Lower bounds from smaller clusters, for charges (−1, −1, −1, +3, −1) of masses (10, 10, 1.5, 1, 1) in a plane

Five point charges move in a continuous plane, with H = Σ pᵢ²/2mᵢ + Σᵢ<ⱼ qᵢqⱼ/rᵢⱼ and ħ = 1. Particles 1 to 5 have charges −1, −1, −1, +3, −1 and masses 10, 10, 1.5, 1, 1. E is the bottom of the spectrum, at zero total momentum, with identical particles symmetric in space. Labels such as 14 name groups of particles. Bound E by splitting H.

Bounds are rounded outwards (lower ones down, upper ones up). Gaps, and percentages of them, come from the printed numbers.

If H is split into pieces, E is at least the sum of their ground energies. An attraction −g/r with kinetic energy νk²/2, where the momentum k is conjugate to the separation, has the ground energy −2g²/ν. An isolated pair has ν = 1/mᵢ + 1/mⱼ:
attracting pairs | g | ν | energy alone
14, 24 | 3 | 1.1 | −16.36
34 | 3 | 5/3 | −10.8
45 | 3 | 2 | −9

Drop the repulsions (12, 13, 15, 23, 25, 35) and divide each particle's kinetic energy equally among its attractions. Rounded down, the pairs get ν₁₄ = ν₂₄ = 0.35; ν₃₄ = 11/12; ν₄₅ = 1.25, so E ≥ −2[2 × 9/0.35 + 9/(11/12) + 9/1.25] ≥ −136.90. Better, particle 4 gives 0.5 to 14 and 0.5 to 24. Then ν₁₄ = ν₂₄ = 0.6; ν₃₄ = 2/3; ν₄₅ = 1, and E ≥ −2[2 × 9/0.6 + 9/(2/3) + 9/1] = −105.00.

At zero total momentum p₁ can be eliminated, and any combination Σcₙpₙ with cⱼ − cᵢ = 1 (and c₁ = 0) is conjugate to the separation of i and j. A semidefinite program picks
k₁₄ = 0.373p₂ + 0.405p₃ + p₄ + 0.39p₅, ν₁₄ = 0.716
k₂₄ = −0.373p₂ + 0.031p₃ + 0.627p₄ + 0.016p₅, ν₂₄ = 0.716
k₃₄ = −0.759p₃ + 0.241p₄ + 0.005p₅, ν₃₄ = 1.125
k₄₅ = −0.008p₃ − 0.16p₄ + 0.84p₅, ν₄₅ = 1.401
To three decimals, Σνk² is 0.199p₂² + 0.766p₃² + 1.099p₄² + 1.098p₅² + 0.2p₂·p₃ + 0.199p₂·p₄ + 0.2p₂·p₅ + 0.2p₃·p₄ + 0.2p₃·p₅ + 0.199p₄·p₅, and twice the kinetic energy is 0.2p₂² + 0.767p₃² + 1.1p₄² + 1.1p₅² + 0.2p₂·p₃ + 0.2p₂·p₄ + 0.2p₂·p₅ + 0.2p₃·p₄ + 0.2p₃·p₅ + 0.2p₄·p₅. Unrounded, the latter minus the former is positive semidefinite. So E ≥ −2[2 × 9/0.716 + 9/1.125 + 9/1.401] ≥ −79.13.

A triple can also keep part of a repulsion. Each takes a positive part of the kinetic form, which fixes its three ν (rounded here, with their shares of the isolated values; the rest of each is spent in triples that lack that pair). Its energy is at least inf (hφ)/φ for its Hamiltonian h and any φ > 0 (Barta). Here log φ is a polynomial of 255 terms in compactified distances, and Bernstein expansions verify the infimum. With optimized shares:
124: potential −1.83/r₁₄ − 1.83/r₂₄ + 1/r₁₂, with ν₁₄ = 0.6392 (58%), ν₂₄ = 0.6392 (58%), ν₁₂ = 0.0750 (38%). Its pair 14 alone would have −10.48, and the triple is above −17.723.
134 (and likewise 234): potential −0.63/r₁₄ − 1.155/r₃₄ + 1/r₁₃, with ν₁₄ = 0.1802 (16%), ν₃₄ = 0.5096 (31%), ν₁₃ = 0.1634 (21%). Its pair 34 alone would have −5.236, and the triple is above −5.341.
145 (and likewise 245): potential −0.54/r₁₄ − 1.065/r₄₅ + 1/r₁₅, with ν₁₄ = 0.1569 (14%), ν₄₅ = 0.5704 (29%), ν₁₅ = 0.2319 (21%). Its pair 45 alone would have −3.977, and the triple is above −4.044.
345: potential −0.69/r₃₄ − 0.87/r₄₅ + 1/r₃₅, with ν₃₄ = 0.3222 (19%), ν₄₅ = 0.5122 (26%), ν₃₅ = 0.2667 (16%). Its pair 34 alone would have −2.955, and the triple is above −3.015.
So E ≥ −17.723 − 2 × 5.341 − 2 × 4.044 − 3.015 ≥ −39.51.

From above, 300 correlated Gaussians give E ≤ −34.99, in ball arithmetic. Relative to that energy:
pieces | E ≥ | gap | seconds
pairs, equal shares | −136.90 | 291% | –
pairs, tuned shares | −105.00 | 200% | –
pairs, mixed momenta | −79.13 | 126% | 0.03
triples | −39.51 | 13% | 190
Thus −39.51 ≤ E ≤ −34.99, from the row for triples. Triples close 90% of the gap that pairs leave.

The rest is uncertified. The triples' own trial energies add up to −38.97, so up to about 12% of their gap comes from bounding them, and the rest from the splitting. With the repulsions dropped, the best triples would give about −75.7. In the Gaussian state the repulsion is 8.52 (12), 8.40 (13, 23), 3.36 (15, 25) and 1.25 (35), or 49% of the pairs' gap of 44.14. Each triple's mean in that state exceeds its bound. The last column is the loss, relative to |E|, of the best splitting without that triple and its copies.
triple | mean | excess, over all copies | loss without it
124 | −16.949 | 0.774 | 32%
134 (×2) | −4.432 | 1.818 | 31%
145 (×2) | −3.420 | 1.248 | 23%
345 | −2.342 | 0.673 | 4.9%

The relaxations' optimal ⟨1/r⟩, beside the Gaussian state's:
pairs | coupling | pairs' optimum | triples' optimum | Gaussians
12 | +1 | dropped | 7.1 | 8.52
13, 23 | +1 | dropped | 3.2 | 4.20
14, 24 | −3 | 16.8 | 12 | 11.8
15, 25 | +1 | dropped | 2.1 | 1.68
34 | −3 | 10.7 | 5.6 | 5.13
35 | +1 | dropped | 1.1 | 1.25
45 | −3 | 8.57 | 3.6 | 1.87